The vorticity at which a superconducting ring nucleates in a non-uniform field

The linearized Ginzburg–Landau operator H = (−i∇ − A)² acts on the continuum ring 1/2 < r < 1, with ∂ψ/∂r = 0 at r = 1/2 and ∂ψ/∂r = −2ψ at r = 1. The field is B = 6 − 4r², in the hole too, plus a line of 0.25 flux quanta at the centre, so A_φ = 0.25/r + 3r − r³. Which angular factor e^(imφ) has the lowest level E, and what is E?

Bounds are rounded outwards (lower ones down, upper ones up). Gaps come from the printed numbers.

The enclosed flux is Φ = 0.25 + 3r² − r⁴ quanta, and sector m has the potential (m − Φ)²/r². Since 0.9375 ≤ Φ ≤ 2.25, any m < 0 or m > 3 has a higher potential everywhere than the nearer of those two, and can't be lowest. Put r = 1/2 + ½x and call the radial function f(x). For f > 0 obeying the boundary conditions, a sector's lowest level lies within the range of Hf/f (Barta). When its numerator and denominator are expanded in x^j(1 − x)^(n − j), with n the larger degree, Hf/f is a weighted mean of the ratios of their coefficients. Numerical solutions suggest separating the sectors at 4.76.

m = 1: Hf = [−(256 + 512x + 256x²)f″ − (256 + 256x)f′ + (1 − 40x + 388x² + 248x³ − 122x⁴ − 88x⁵ + 4x⁶ + 8x⁷ + x⁸)f]/(64 + 128x + 64x²), with f′(1) = −f(1) and f′(0) = 0.
  f = 36 − 21x² + 8x³ − x⁴, f′ = −42x + 24x² − 4x³,
  Hf/f = (10788 + 18528x + 7803x² − 1488x³ − 8765x⁴ − 5232x⁵ + 4302x⁶ + 912x⁷ − 630x⁸ − 48x⁹ + 39x¹⁰ − x¹²)/(2304 + 4608x + 960x² − 2176x³ − 384x⁴ + 384x⁵ − 64x⁶).
The ratios are 10788/2304 ≈ 4.682, 147984/32256 ≈ 4.588, 923619/203712 ≈ 4.534, 3468942/767744 ≈ 4.518, 8726158/1924032 ≈ 4.535, 15465776/3379584 ≈ 4.576, 19763944/4268480 ≈ 4.630, 18308912/3907584 ≈ 4.685, 12177232/2574144 ≈ 4.731, 5660480/1190272 ≈ 4.756, 1743088/366720 ≈ 4.753, 318944/67584 ≈ 4.719, 26208/5632 ≈ 4.653, all below 4.76.

m = 0: Hf = [−(256 + 512x + 256x²)f″ − (256 + 256x)f′ + (225 + 600x + 580x² + 120x³ − 154x⁴ − 88x⁵ + 4x⁶ + 8x⁷ + x⁸)f]/(64 + 128x + 64x²).
  f = 3 − x², f′ = −2x,
  Hf/f = (1187 + 3336x + 2539x² − 240x³ − 1042x⁴ − 384x⁵ + 166x⁶ + 112x⁷ − x⁸ − 8x⁹ − x¹⁰)/(192 + 384x + 128x² − 128x³ − 64x⁴).
The ratios are 1187/192 ≈ 6.18, 15206/2304 ≈ 6.60, 85978/12224 ≈ 7.03, 282608/37760 ≈ 7.48, 597864/75200 ≈ 7.95, 849968/100864 ≈ 8.43, 821552/92224 ≈ 8.91, 532544/56704 ≈ 9.39, 221424/22400 ≈ 9.89, 53344/5120 ≈ 10.42, 5664/512 ≈ 11.06, all above 4.76.

m = 2: Hf = [−(256 + 512x + 256x²)f″ − (256 + 256x)f′ + (289 − 680x + 196x² + 376x³ − 90x⁴ − 88x⁵ + 4x⁶ + 8x⁷ + x⁸)f]/(64 + 128x + 64x²).
  f = 52 − 2x² − 40x³ + 40x⁴ − 19x⁵ + 4x⁶, f′ = −4x − 120x² + 160x³ − 95x⁴ + 24x⁵,
  Hf/f = (16052 + 29152x + 42382x² − 87928x³ + 58008x⁴ + 8157x⁵ − 29600x⁶ + 12788x⁷ − 6396x⁸ − 482x⁹ + 1150x¹⁰ − 148x¹¹ − 96x¹² + 13x¹³ + 4x¹⁴)/(3328 + 6656x + 3200x² − 2816x³ − 2688x⁴ + 1344x⁵ + 384x⁶ − 704x⁷ + 256x⁸).
The ratios are 16052/3328 ≈ 4.823, 253880/53248 ≈ 4.768, 1882090/392576 ≈ 4.794, 8537440/1766144 ≈ 4.834, 26293536/5412480 ≈ 4.858, 58056021/11945280 ≈ 4.860, 94847923/19571136 ≈ 4.846, 116696200/24176704 ≈ 4.827, 108888408/22625984 ≈ 4.813, 76816424/15962560 ≈ 4.812, 40362424/8356032 ≈ 4.830, 15304160/3146688 ≈ 4.864, 3945120/805568 ≈ 4.897, 614480/125440 ≈ 4.899, 43056/8960 ≈ 4.805, all above 4.76.

m = 3: Hf = [−(256 + 512x + 256x²)f″ − (256 + 256x)f′ + (1089 − 1320x + 4x² + 504x³ − 58x⁴ − 88x⁵ + 4x⁶ + 8x⁷ + x⁸)f]/(64 + 128x + 64x²).
  f = 3 − x², f′ = −2x,
  Hf/f = (3779 − 2424x − 53x² + 2832x³ − 178x⁴ − 768x⁵ + 70x⁶ + 112x⁷ − x⁸ − 8x⁹ − x¹⁰)/(192 + 384x + 128x² − 128x³ − 64x⁴).
The ratios are 3779/192 ≈ 19.68, 35366/2304 ≈ 15.35, 148186/12224 ≈ 12.12, 368624/37760 ≈ 9.76, 608136/75200 ≈ 8.09, 701552/100864 ≈ 6.96, 577136/92224 ≈ 6.26, 335168/56704 ≈ 5.91, 131184/22400 ≈ 5.86, 31072/5120 ≈ 6.07, 3360/512 ≈ 6.56, all above 4.76.

So the ground state has m = 1. Polynomials fitted to flatten Hf/f about the numerical energies, checked exactly, for it and for m = 2, which lies about 0.196 higher:
degree | E ≥ | E ≤ | m = 2 level ≥ | ≤ | E's gap/splitting | seconds
3 | 4.35 | 4.83 | 4.1 | 7.2 | 2.4 | 0.02
4 | 4.57 | 4.73 | 4.44 | 5.32 | 0.82 | 0.02
6 | 4.63971 | 4.64019 | 4.817 | 4.857 | 0.0024 | 0.03
8 | 4.639937 | 4.639971 | 4.8348 | 4.8376 | 1.7e-4 | 0.04
11 | 4.63995355 | 4.63995412 | 4.836127 | 4.836157 | 2.9e-6 | 0.06

The candidate sectors' lowest levels are about 8.488 (m = 0), 4.640 (m = 1), 4.836 (m = 2) and 8.782 (m = 3).

The lowest sector as B is scaled, with the flux line fixed:
factor | m | lower | upper
0.3 | 1 | 4.3036 | 4.3037
0.55 | 1 | 4.0691 | 4.0692
0.85 | 1 | 4.3086 | 4.3087
1 | 1 | 4.6399 | 4.6400
1.1 | 2 | 4.6607 | 4.6608
So E is lower at factor 0.55 than at 0.3, although the field is stronger.